Which excitation classes a density-matrix bound needs: the mercaptomethyl anion (H₂CSH⁻), (8e, 8o)

The model geometry is Cs, with these bond lengths in Å: C–S 1.76; C–H1, C–H2 1.10; S–H3 1.39. Angles: H1–C–S 110°, H3–S–C 105°. Dihedral: H1–C–S–H3 119°. H is the Coulomb Hamiltonian of 8 electrons in the 8 natural orbitals of a ¹A′ CASSCF/def2-SVP solution, with 9 inner orbitals (7 a′, 2 a″) kept full. This finite model is defined by its integrals in double precision, and its lower bounds say nothing about the continuum.

Orbitals (Cs labels; main atomic weights):
1 (a′): σ(C–S, C–H); C 2p 34%, H1/H2 1s 30%, S 3p 22%
2 (a″): σ(C–H); C 2p 50%, H1/H2 1s 50%
3 (a′): σ(C–S); S 3p 43%, C 2p 38%
4 (a′): σ(S–H3); H3 1s 43%, S 3p 36%
5 (a′): σ*(S–H3); H3 1s 46%, S 3p 39%
6 (a′): σ*(C–S, C–H); C 2s 33%, H1/H2 1s 22%, S 3p 17%
7 (a″): σ*(C–H); H1/H2 1s 44%, C 2p 40%, non-valence 15%
8 (a′): σ*(C–S); C 2p 43%, H1/H2 1s 24%, non-valence 12%

The determinant Φ with occupations |22220000⟩ lies at −436.8874 hartree. E is H's lowest singlet eigenvalue, in millihartree (mEh) from there, and −E will be called the correlation energy. If operators are sorted by whether each index is filled or empty in Φ, which classes tighten the lower bound?

Energy bounds are rounded outwards (lower ones down, upper ones up). The gaps and percentages that follow come from the printed numbers.

⟨H⟩ is linear in the one- and two-electron density matrices (the moments), so its minimum under conditions that every state obeys is a lower bound, here certified in interval arithmetic. The minimizing moments are called the optimum. With annihilators a, occupations n = a†a and their total N, ⟨B†B⟩ ≥ 0 for any linear combination B of monomials aa (D), a†a† (Q) or a†a (G). For aaa (T1) or a†aa (T2), the three-electron terms cancel in ⟨B†B + BB†⟩ ≥ 0. The moments are spin-invariant, and obey the sum rules ⟨X(N − 8)⟩ = ⟨XS_z⟩ = 0 for X = 1 or a†a.

Full CI (924 ¹A′ functions) gives a state Ψ with the leading weights |22220000⟩ 0.956, |22202000⟩ 0.0094, |22020200⟩ 0.0040, |20220020⟩ 0.0038, |11220011⟩ 0.0035, |21120110⟩ 0.0034 and occupations 1.981, 1.979, 1.978, 1.973, 0.026, 0.025, 0.020, 0.019. Ψ proves E ≤ −73.0563 and is numerically exact, so a lower bound's gap to that is its own slack. DQG gives E ≥ −78.55 in 0.8 s, a gap of 5.4937 mEh, or 7.5% of the correlation energy.

Write o for an annihilator on the filled orbitals 1, 2, 3 and 4, and v for one on the empty 5, 6, 7 and 8. The column Φ has ⟨B†B⟩, or ⟨B†B + BB†⟩, in Φ for a monomial B on distinct spin orbitals. Moments are uncertified. Barring one class of monomials from the B of DQG gives:
class | monomials | Φ | E ≥ without it | factor on the gap
oo (D) | C(8,2) = 28 | 1 | −80.81 | ×1.41
ov (D) | 8×8 = 64 | 0 | −78.82 | ×1.05
vv (D) | C(8,2) = 28 | 0 | −80.84 | ×1.42
o†o† (Q) | C(8,2) = 28 | 0 | −80.32 | ×1.32
o†v† (Q) | 8×8 = 64 | 0 | −78.86 | ×1.06
v†v† (Q) | C(8,2) = 28 | 1 | −80.27 | ×1.31
o†o (G) | 8×8 = 64 | 0 | −128.5 | ×10.1
o†v (G) | 8×8 = 64 | 0 | −295 | ×40.4
v†o (G) | 8×8 = 64 | 1 | −288 | ×39.1
v†v (G) | 8×8 = 64 | 0 | −148.1 | ×13.7

Without vv, the optimum violates D, for example on orbitals 4 [σ(S–H3)], 5 [σ*(S–H3)] and 7 [σ*(C–H)]. Take B₁ = a₄↓a₄↑, B₂ = a₅↓a₅↑ and B₃ = a₇↓a₇↑.
rounded mean of | Ψ | optimum
B₁†B₁ = n₄↑n₄↓ | 0.9836 | 0.9844
B₂†B₂ = n₅↑n₅↓ | 0.0120 | 0.0128
B₃†B₃ = n₇↑n₇↓ | 0.0046 | 0.0039
B₁†B₂ = a†₄↑a†₄↓a₅↓a₅↑ | −0.0976 | −0.1034
B₁†B₃ = a†₄↑a†₄↓a₇↓a₇↑ | −0.0042 | −0.0031
B₂†B₃ = a†₅↑a†₅↓a₇↓a₇↑ | 0.0002 | −0.0082
For B = B₁ + 6B₂ + 5B₃, the last column gives ⟨B†B⟩ = 0.9844 + 36×0.0128 + 25×0.0039 − 12×0.1034 − 10×0.0031 − 60×0.0082 = −0.2211, against 0.3294 in Ψ.

Without o†o†, the optimum violates Q, for example on orbitals 2 [σ(C–H)], 3 [σ(C–S)] and 7 [σ*(C–H)]. Take B₁ = a†₇↑a†₇↓, B₂ = a†₃↑a†₃↓ and B₃ = a†₂↑a†₂↓.
rounded mean of | Ψ | optimum
B₁†B₁ = (1−n₇↑)(1−n₇↓) = 1 − n₇↑ − n₇↓ + n₇↑n₇↓ | 0.9849 | 0.9855
B₂†B₂ = (1−n₃↑)(1−n₃↓) = 1 − n₃↑ − n₃↓ + n₃↑n₃↓ | 0.0066 | 0.0078
B₃†B₃ = (1−n₂↑)(1−n₂↓) = 1 − n₂↑ − n₂↓ + n₂↑n₂↓ | 0.0054 | 0.0049
B₁†B₂ = a₇↓a₇↑a†₃↑a†₃↓ = a†₃↑a†₃↓a₇↓a₇↑ | −0.0082 | −0.0374
B₁†B₃ = a₇↓a₇↑a†₂↑a†₂↓ = a†₂↑a†₂↓a₇↓a₇↑ | −0.0626 | −0.0769
B₂†B₃ = a₃↓a₃↑a†₂↑a†₂↓ = a†₂↑a†₂↓a₃↓a₃↑ | 0.0016 | −0.0023
For B = B₁ + 4B₂ + 7B₃, the last column gives ⟨B†B⟩ = 0.9855 + 16×0.0078 + 49×0.0049 − 8×0.0374 − 14×0.0769 − 56×0.0023 = −0.1542, against 0.5027 in Ψ.

Without o†v, the optimum violates G, for example on orbitals 2 [σ(C–H)], 3 [σ(C–S)], 6 [σ*(C–S, C–H)] and 7 [σ*(C–H)]. Take B₁ = a†₇↓a₂↓, B₂ = a†₂↑a₇↑ and B₃ = a†₃↓a₆↓.
rounded mean of | Ψ | optimum
B₁†B₁ = n₂↓(1−n₇↓) = n₂↓ − n₂↓n₇↓ | 0.988 | 0.944
B₂†B₂ = (1−n₂↑)n₇↑ = n₇↑ − n₂↑n₇↑ | 0.008 | 0.055
B₃†B₃ = (1−n₃↓)n₆↓ = n₆↓ − n₃↓n₆↓ | 0.008 | 0.046
B₁†B₂ = a†₂↓a₇↓a†₂↑a₇↑ = a†₂↑a†₂↓a₇↓a₇↑ | −0.063 | −0.226
B₁†B₃ = a†₂↓a₇↓a†₃↓a₆↓ = −a†₂↓a†₃↓a₇↓a₆↓ | 0.018 | 0.197
B₂†B₃ = a†₇↑a₂↑a†₃↓a₆↓ = −a†₃↓a†₇↑a₆↓a₂↑ | −0.004 | −0.001
For B = B₁ + 2B₂ − 2B₃, the last column gives ⟨B†B⟩ = 0.944 + 4×0.055 + 4×0.046 − 4×0.226 − 4×0.197 + 8×0.001 = −0.336, against 0.760 in Ψ.

Now add one three-index class to DQG. An eigenvalue is the least value of a condition's mean square over B with coefficients of norm 1, here at the DQG optimum (– if above −10⁻⁵).
class | monomials | Φ | eigenvalue | E ≥ | gap closed
ooo (T1) | C(8,3) = 56 | 1 | – | −78.55 | 0%
oov (T1) | C(8,2)×8 = 224 | 0 | −0.0032 | −76.14 | 44%
ovv (T1) | 8×C(8,2) = 224 | 0 | −0.0032 | −76.14 | 44%
vvv (T1) | C(8,3) = 56 | 1 | – | −78.55 | 0%
o†oo (T2) | 8×C(8,2) = 224 | 0 | −0.00061 | −78.52 | 0.5%
o†ov (T2) | 8×8×8 = 512 | 0 | −0.0028 | −75.96 | 47%
o†vv (T2) | 8×C(8,2) = 224 | 1 | – | −78.55 | 0%
v†oo (T2) | 8×C(8,2) = 224 | 1 | – | −78.55 | 0%
v†ov (T2) | 8×8×8 = 512 | 0 | −0.0034 | −76.08 | 45%
v†vv (T2) | 8×C(8,2) = 224 | 0 | −0.0013 | −78.49 | 1.1%

Within o†ov, the DQG optimum violates T2, for example on orbitals 1 [σ(C–S, C–H)], 2 [σ(C–H)], 4 [σ(S–H3)], 6 [σ*(C–S, C–H)] and 7 [σ*(C–H)]. Take B₁ = a†₂↓a₆↑a₂↑, B₂ = a†₄↓a₇↑a₂↑ and B₃ = a†₁↓a₇↑a₂↑ (braces are anticommutators).
rounded mean of | Ψ | DQG
{B₁†, B₁} = n₂↑(1−n₂↓)n₆↑ + (1−n₂↑)n₂↓(1−n₆↑) = n₂↓ − n₂↑n₂↓ + n₂↑n₆↑ − n₂↓n₆↑ | 0.00600 | 0.00467
{B₂†, B₂} = n₂↑(1−n₄↓)n₇↑ + (1−n₂↑)n₄↓(1−n₇↑) | 0.00242 | 0.00096
{B₃†, B₃} = (1−n₁↓)n₂↑n₇↑ + n₁↓(1−n₂↑)(1−n₇↑) | 0.00216 | 0.00069
{B₁†, B₂} = −[n₂↑ + (1−n₂↑)]a†₄↓a†₆↑a₇↑a₂↓ = −a†₄↓a†₆↑a₇↑a₂↓ | 0.00095 | 0.00073
{B₁†, B₃} = −[n₂↑ + (1−n₂↑)]a†₁↓a†₆↑a₇↑a₂↓ = −a†₁↓a†₆↑a₇↑a₂↓ | 0.00168 | 0.00161
{B₂†, B₃} = −[n₂↑n₇↑ − (1−n₂↑)(1−n₇↑)]a†₁↓a₄↓ = (1 − n₂↑ − n₇↑)a†₁↓a₄↓ | −0.00022 | −0.00087
For B = B₁ − B₂ − 2B₃, the last column gives ⟨B†B + BB†⟩ = 0.00467 + 0.00096 + 4×0.00069 − 2×0.00073 − 4×0.00161 − 4×0.00087 = −0.00299, against 0.00756 in Ψ. Alone, this 3×3 block gains next to nothing.

Two classes in the same B also bring their cross terms. The best six of the 21 pairs within T1 or T2:
pair | their separate shares | E ≥ | gap closed
o†vv with v†ov | 0% and 45% | −75.10 | 63%
o†ov with v†vv | 47% and 1.1% | −75.15 | 62%
o†ov with v†oo | 47% and 0% | −75.17 | 62%
o†oo with v†ov | 0.5% and 45% | −75.17 | 62%
ooo with ovv | 0% and 44% | −75.18 | 61%
oov with vvv | 44% and 0% | −75.20 | 61%

Across o†vv and v†ov, the DQG optimum violates T2, for example on orbitals 1 [σ(C–S, C–H)], 5 [σ*(S–H3)], 6 [σ*(C–S, C–H)] and 8 [σ*(C–S)]. Take B₁ = a†₁↓a₈↑a₅↑, B₂ = a†₅↓a₆↑a₁↑ and B₃ = a†₅↓a₅↑a₁↑, with {B₁†, B₂} = 0.
rounded mean of | Ψ | DQG
{B₁†, B₁} = (1−n₁↓)n₅↑n₈↑ + n₁↓(1−n₅↑)(1−n₈↑) = n₁↓ − n₁↓n₅↑ − n₁↓n₈↑ + n₅↑n₈↑ | 0.9731 | 0.9777
{B₂†, B₂} = n₁↑(1−n₅↓)n₆↑ + (1−n₁↑)n₅↓(1−n₆↑) | 0.0112 | 0.0096
{B₃†, B₃} = n₁↑n₅↑(1−n₅↓) + (1−n₁↑)(1−n₅↑)n₅↓ | 0.0009 | 0.0006
{B₁†, B₃} = −[n₅↑ + (1−n₅↑)]a†₅↓a†₈↑a₁↓a₁↑ = −a†₅↓a†₈↑a₁↓a₁↑ | 0.0095 | 0.0236
{B₂†, B₃} = [n₁↑(1−n₅↓) − (1−n₁↑)n₅↓]a†₆↑a₅↑ = (n₁↑ − n₅↓)a†₆↑a₅↑ | −0.0017 | −0.0028
For B = B₁ − 7B₂ − 25B₃, the last column gives ⟨B†B + BB†⟩ = 0.9777 + 49×0.0096 + 625×0.0006 − 50×0.0236 − 350×0.0028 = −0.3369, against 1.0144 in Ψ. Alone, this 3×3 block gives E ≥ −78.52, closing 0.5% of the gap.

Across o†ov and v†vv, the DQG optimum violates T2, for example on orbitals 1 [σ(C–S, C–H)], 4 [σ(S–H3)], 5 [σ*(S–H3)] and 8 [σ*(C–S)]. Take B₁ = a†₄↓a₅↑a₁↑ and B₂ = a†₅↓a₈↑a₅↑.
rounded mean of | Ψ | DQG
{B₁†, B₁} = n₁↑(1−n₄↓)n₅↑ + (1−n₁↑)n₄↓(1−n₅↑) = n₄↓ − n₁↑n₄↓ + n₁↑n₅↑ − n₄↓n₅↑ | 0.01704 | 0.01563
{B₂†, B₂} = n₅↑(1−n₅↓)n₈↑ + (1−n₅↑)n₅↓(1−n₈↑) | 0.00079 | −0.00003
{B₁†, B₂} = −[n₅↑ + (1−n₅↑)]a†₁↑a†₅↓a₈↑a₄↓ = −a†₁↑a†₅↓a₈↑a₄↓ | −0.00072 | −0.00154
The last column's −0.00003 for B₂ is already impossible, and the cross term makes it worse. For B = B₁ + 7B₂, ⟨B†B + BB†⟩ = 0.01563 − 49×0.00003 − 14×0.00154 = −0.00740, against 0.04567 in Ψ. Alone, this 2×2 block gains next to nothing.

From the best pair, classes are added according to the eigenvalue that they expose at the last optimum.
added | eigenvalue | spin-adapted operators | E ≥ | gap over −E | DQG gap closed | seconds
o†vv, v†ov | −0.0043 | 280 | −75.10 | 2.8% | 63% | 0.9
o†oo | −0.0014 | 368 | −74.048 | 1.4% | 82% | 1.2
o†ov | −0.00060 | 560 | −73.703 | 0.89% | 88% | 3.1
v†oo | −0.00018 | 648 | −73.471 | 0.57% | 92% | 4.3
v†vv | −0.00015 | 736 | −73.1952 | 0.19% | 97% | 5.6
ooo, oov, ovv, vvv | not calculated | 960 | −73.1927 | 0.19% | 98% | 6.4

With 29% of the operators, o†vv and v†ov bring 64% of what all of T1 and T2 bring.